Second-order bounds on the spin population of C2 in triplet m-xylylene

m-Xylylene, C₈H₈, is the planar ring C(CH₂)–CH–C(CH₂)–CH–CH–CH, numbered 1 to 6 in that order, with C7 on C1 and C8 on C3. The ring atoms lie on a circle in the yz plane, with z pointing from its centre to C2 and numbers increasing from +z towards +y, and outside bonds are radial (120° angles within substituents). Its bonds, and their symmetric copies, are C1–C2 = 1.42, C3–C4 = 1.43, C4–C5 = 1.39, C1–C7 = 1.41 and C–H = 1.09 Å. Ĥ is the Coulomb Hamiltonian of 8 π electrons (48 more are frozen) in 8 orbitals: π₁² π₂² π₃² π₄¹ π₅¹ of Hartree–Fock (ROHF) in cc-pVDZ, and the 3 virtual π combinations closest to the STO-3G space. Its rounded integrals define a finite-basis problem, not the continuum one. Energies are in Eh, with totals counted from E(ROHF) = −307.548 Eh. The spin-averaged Fock levels are π₁ −0.507, π₂ −0.373 (24% each on C1 and C3), π₃ −0.352 (35% on C5), π₄ −0.103 (42% each on C7 and C8), π₅ −0.101 (37% each on C7 and C8), π₆ 0.265 (37% on C5), π₇ 0.297 (26% each on C1 and C3) and π₈ 0.481 (18% each on C1 and C3). Percentages are uncertified weights of orbitals on atoms and, below, of vectors in excitations i → a of the ROHF determinant (only the largest are listed).

ψ is the lowest of 1192 ³B₂ states (in C₂v), and A is the spin population of C2, n↑ − n↓ on that atom for the largest S_z. Operators are projected on these states. Atomic orbitals are the valence STO-3G functions, projected on the active orbitals and Löwdin-orthogonalized. Enclose ⟨A⟩ in ψ with a width quadratic in the error of the trial states φ: configuration interaction truncated by excitation rank. A sharp floor under the second level may be used. Bounds are rounded outwards. Widths are taken from the printed bounds; other table entries, intermediate steps and diagnostics use unrounded values.

As exceptions, shares of the width and ratios quoted in the text come from the printed numbers. The bound s on the sine of φ's angle to ψ is rounded up.

The one-electron matrix of n↑ has the rounded eigenvalues 0 (×7), 1. Filling the unrounded ones from either end with 5 up spins and 3 down spins gives A₋ = −1 ≤ A ≤ A₊ = 1. The second ³B₂ level (28% π₂ → π₅), rounded down, is β = 0.066. A verified Cholesky factorization of Ĥ − β plus a rank-one term proves that only ψ lies below it (this step needs the whole matrix, and is not timed below). Let E and a be the means in φ, r = (Ĥ − E)φ, σ = ‖r‖ and f = (A − a)φ. By Temple and Eckart, the sine of φ's angle to ψ is at most s = σ/√(σ² + (β − E)²).

For x ⊥ φ, subtracting [Ĥ, |x⟩⟨φ| − |φ⟩⟨x|] from A leaves ⟨A⟩ unchanged since ψ is an eigenstate (the hypervirial theorem). In φ, the mean becomes a′ = a − 2⟨r, x⟩ and the spread ρ = ‖f − Kx‖, where K is Ĥ − E projected off φ. Splitting ψ along and across φ then puts ⟨A⟩ between a′ ∓ 2sρ + s²(A∓ − a′ ∓ 2σ‖x‖), and solving Kx ≈ f removes the term linear in s.

CISDTQ has E = −0.0835 and σ = 0.01521, so s = 0.01521/√(0.01521² + 0.1495²) ≈ 0.102. It has a = 0.3889, ‖f‖ = 0.6210 and ⟨r, f⟩ = −0.000128. On f, K has mean 0.25910 and root mean square 0.29801, so the best multiple is x = (0.25910/0.29801²) f = 2.92 f, with ρ = 0.6210×√(1 − (0.25910/0.29801)²) ≈ 0.307. With x minimizing ρ among m vectors f, Kf, …:
m | ms | ρ | ‖x‖ | a′ | 2sρ | lower | upper
0 | – | 0.621 | 0 | 0.3889 | 0.126 | 0.24 | 0.53
1 | 4 | 0.307 | 1.81 | 0.3896 | 0.0621 | 0.31 | 0.46
2 | 8 | 0.158 | 2.59 | 0.3897 | 0.0319 | 0.342 | 0.429
4 | 14 | 0.0696 | 2.94 | 0.3898 | 0.0141 | 0.360 | 0.412
8 | 21 | 0.0122 | 3.09 | 0.3900 | 0.00247 | 0.372 | 0.400
16 | 31 | 0.000220 | 3.10 | 0.3900 | 4.45×10⁻⁵ | 0.374 | 0.398

At m = 16 the bounds are 0.3900 − 4.45×10⁻⁵ − 0.0102×(1.390 + 0.094) and 0.3900 + 4.45×10⁻⁵ + 0.0102×(0.610 + 0.094). The two terms in ρ are then 0.37% of the width, against 87% at m = 0. The last x is 23% π₃ → π₄, 17% π₃ → π₆ and 12% π₄ → π₆, and its largest contributions to a′ − a are 0.00019 (π₁ π₂² π₃² → π₆² π₇² π₈), 0.00012 (π₁² π₂² π₃ → π₆ π₇² π₈²) and 7.2×10⁻⁵ (π₁² π₂ π₃² → π₆² π₇ π₈²).

Diagonalization gives 0.3900, from which these errors are counted. Each row uses the first m within 15% of its best width, and the last column divides its width by 0.228, the distance from ROHF's 0.162 to the uncertified true 0.390 (A₋ or A₊ marks a bound no better than that):
φ | dimension | σ | s | error of a | of the last a′ | width at m = 0 | m used | lower | upper | relative width
ROHF | 1 | 0.231 | 0.962 | −0.23 | 0.23 | 2.0 | 0 | A₋ | A₊ | 8.8
CIS | 22 | 0.218 | 0.926 | −0.052 | 0.024 | 2.0 | 0 | A₋ | A₊ | 8.8
CISD | 178 | 0.0904 | 0.537 | −0.050 | 0.00083 | 1.8 | 8 | −0.20 | 0.76 | 4.2
CISDT | 594 | 0.0590 | 0.372 | −0.0033 | 0.00027 | 1.3 | 8 | 0.13 | 0.54 | 1.8
CISDTQ | 1010 | 0.0152 | 0.102 | −0.0011 | −4.6×10⁻⁶ | 0.29 | 16 | 0.374 | 0.398 | 0.11
CISDTQ5 | 1173 | 0.00635 | 0.0425 | −1.4×10⁻⁵ | 2.1×10⁻⁶ | 0.12 | 16 | 0.3874 | 0.3912 | 0.017

For ROHF and CIS the commutator gains less than 15%. From CIS to CISDTQ5, s falls 22-fold, the plain width 17-fold and the corrected one 530-fold. The ROHF value, 0.16187, is first excluded by CISDTQ, and CISDTQ5 proves that correlation in this space raises ⟨A⟩ by 0.2255 to 0.2294. ⟨A⟩ is positive, as CISDT is the first to prove. Of the uncertified shift, 0.228, changes of spin occupation (chiefly π₂ +0.038, π₃ +0.032, π₄ −0.058, π₅ −0.083 and π₇ +0.026) supply 0.008. The other 0.220 is off-diagonal, A_pq times the spin density matrix, with its largest terms from π₃–π₆ (2×0.246×0.195 ≈ 0.096), π₁–π₈ (2×0.172×0.114 ≈ 0.039) and π₃–π₄ (2×0.205×0.0644 ≈ 0.026).